The vertical singlet–triplet gap of imidazol-2-one, by partitioning

Imidazol-2-one, C₃H₄N₂O, is the planar ring NH–C(O)–NH–CH–CH, numbered 1 to 5 in that order, with O6 on C2. The ring atoms lie on a circle in the yz plane, with z pointing from its centre to C2 and numbers increasing from +z towards +y, and outside bonds are radial. Its bonds, and their symmetric copies, are N1–C2 = 1.39, N3–C4 = 1.39, C4–C5 = 1.36, C2–O6 = 1.22, N–H = 1.01 and C–H = 1.09 Å. Ĥ is the Coulomb Hamiltonian of 8 π electrons (36 more are frozen) in 6 orbitals: π₁² π₂² π₃² π₄² of Hartree–Fock (RHF) in cc-pVDZ, and the 2 virtual π combinations closest to the STO-3G space. Its rounded integrals define a finite-basis problem, not the continuum one. Energies are in mEh, with totals counted from E(RHF) = −299.720 Eh. The Fock levels are π₁ −631 (26% on C2), π₂ −471 (52% on O6), π₃ −459 (45% each on N1 and N3), π₄ −296 (27% each on C4 and C5), π₅ 296 (45% each on C4 and C5) and π₆ 319 (59% on C2). Percentages are uncertified weights of orbitals on atoms and, below, of vectors in excitations i → a of the RHF determinant (only the largest are listed). The active orbitals are then relaxed to minimize the mean energy of the two states below (CASSCF), and keep their names.

Bound G = E(triplet) − E(singlet) between the lowest states of each spin in these orbitals (labels in C₂v), from growing sets of perturbatively selected configurations. Bounds are rounded outwards. Widths are taken from the printed bounds; other table entries, intermediate steps and diagnostics use unrounded values.

As an exception, the bounds on G come from the printed bounds on the two energies. The Ritz bound U is rounded up.

Each set starts from the heaviest configuration in its spin's lowest state, as found by an untimed diagonalization. The kept configurations give a Ritz bound U, with residual r. Replacing Ĥ's block among the others by anything smaller gives a lower bound, as a small Schur complement. Two choices are a flat floor q, and a scaled diagonal U + κ(D − U), with D each configuration's mean energy. The best q and κ are found from that whole block, and proved by Cholesky factorizations. For small r, the scaled bound is usually about U − e₂/κ, where e₂ = Σr²/(D − U) is the second-order correction.

The singlet (57 ¹A₁ states) starts from RHF's occupations. Its largest second-order terms are 12.1 (π₄² → π₅²), 8.71 (π₂² → π₆²) and 4.17 (π₂ π₄ → π₅²). With a residual norm of 212.47 and q = 356, the flat bound is 179.45 − √(176.55² + 212.47²) > −96.9.
kept | ms | U | ‖r‖ | q | flat bound | e₂ | κ | scaled bound | state that limits κ
1 | 7 | 2.9 | 212 | 356 | −96.9 | 45.0 | 0.55 | −68.6 | 31% π₃ → π₅
2 | 5 | −8.9 | 199 | 357 | −96.8 | 34.1 | 0.56 | −65.1 | 31% π₃ → π₅
5 | 5 | −29.4 | 144 | 364 | −78.7 | 17.1 | 0.61 | −57.2 | 44% π₃ → π₅
10 | 5 | −38.9 | 105 | 376 | −66.6 | 8.48 | 0.62 | −53.1 | 33% π₃ → π₅
16 | 5 | −44.6 | 67.8 | 404 | −55.8 | 3.19 | 0.69 | −49.6 | 28% π₃ → π₅
26 | 6 | −47.46 | 31.5 | 416 | −49.91 | 0.563 | 0.72 | −48.29 | 14% π₃² π₄ → π₅² π₆
With 16 kept, the scaled bound is 1.6 under the uncertified −48.050, and the flat one 7.8. Plain U − e₂ is no bound: with 1 kept it gives −42.1, above that −48.050.

The triplet (56 ³B₂ states) starts from π₄ → π₅. Its largest second-order terms are 27.6 (π₂ → π₅), 9.24 (π₂² π₄ → π₅ π₆²) and 8.12 (π₂ π₄ → π₅ π₆). With a residual norm of 207.25 and q = 327, the flat bound is 245.57 − √(81.43² + 207.25²) ≈ 22.8.
kept | ms | U | ‖r‖ | q | flat bound | e₂ | κ | scaled bound | state that limits κ
1 | 6 | 164.2 | 207 | 327 | 22.8 | 66.1 | 0.43 | 60.8 | 52% π₂ → π₅
2 | 5 | 139.0 | 178 | 460 | 59.2 | 32.0 | 0.54 | 85.7 | 46% π₂ π₄ → π₅ π₆
5 | 5 | 118.7 | 114 | 483 | 82.1 | 12.6 | 0.56 | 94.1 | 46% π₂ π₄ → π₅ π₆
11 | 5 | 112.8 | 91.9 | 515 | 91.1 | 7.46 | 0.63 | 100.5 | 33% π₃ → π₆
16 | 5 | 109.8 | 76.7 | 519 | 94.9 | 4.29 | 0.64 | 102.9 | 46% π₃ → π₆
25 | 6 | 106.2 | 32.4 | 806 | 104.6 | 0.780 | 0.70 | 105.0 | 22% π₂ π₃ → π₅²
With 16 kept, the scaled bound is 2.5 under the uncertified 105.380, and the flat one 10. Plain U − e₂ is no bound: with 2 kept it gives 107.0, above that 105.380. Ignoring the signs outside the kept 16, as Gershgorin's discs do, would cut κ from 0.64 to 0.29.

Factorizations show that no other symmetry of either spin in this space falls below its bound. Row by row, with the better lower bound, G lies in [57.9, 232.8], [94.6, 204.1], [123.5, 175.9], [139.4, 165.9], [147.5, 159.4] and [152.46, 154.49]. The last is [4.148, 4.204] eV, with a width of 1.3% of the uncertified |G| = 153.4 mEh. In this space the singlet is lower, as row 1 is the first to show.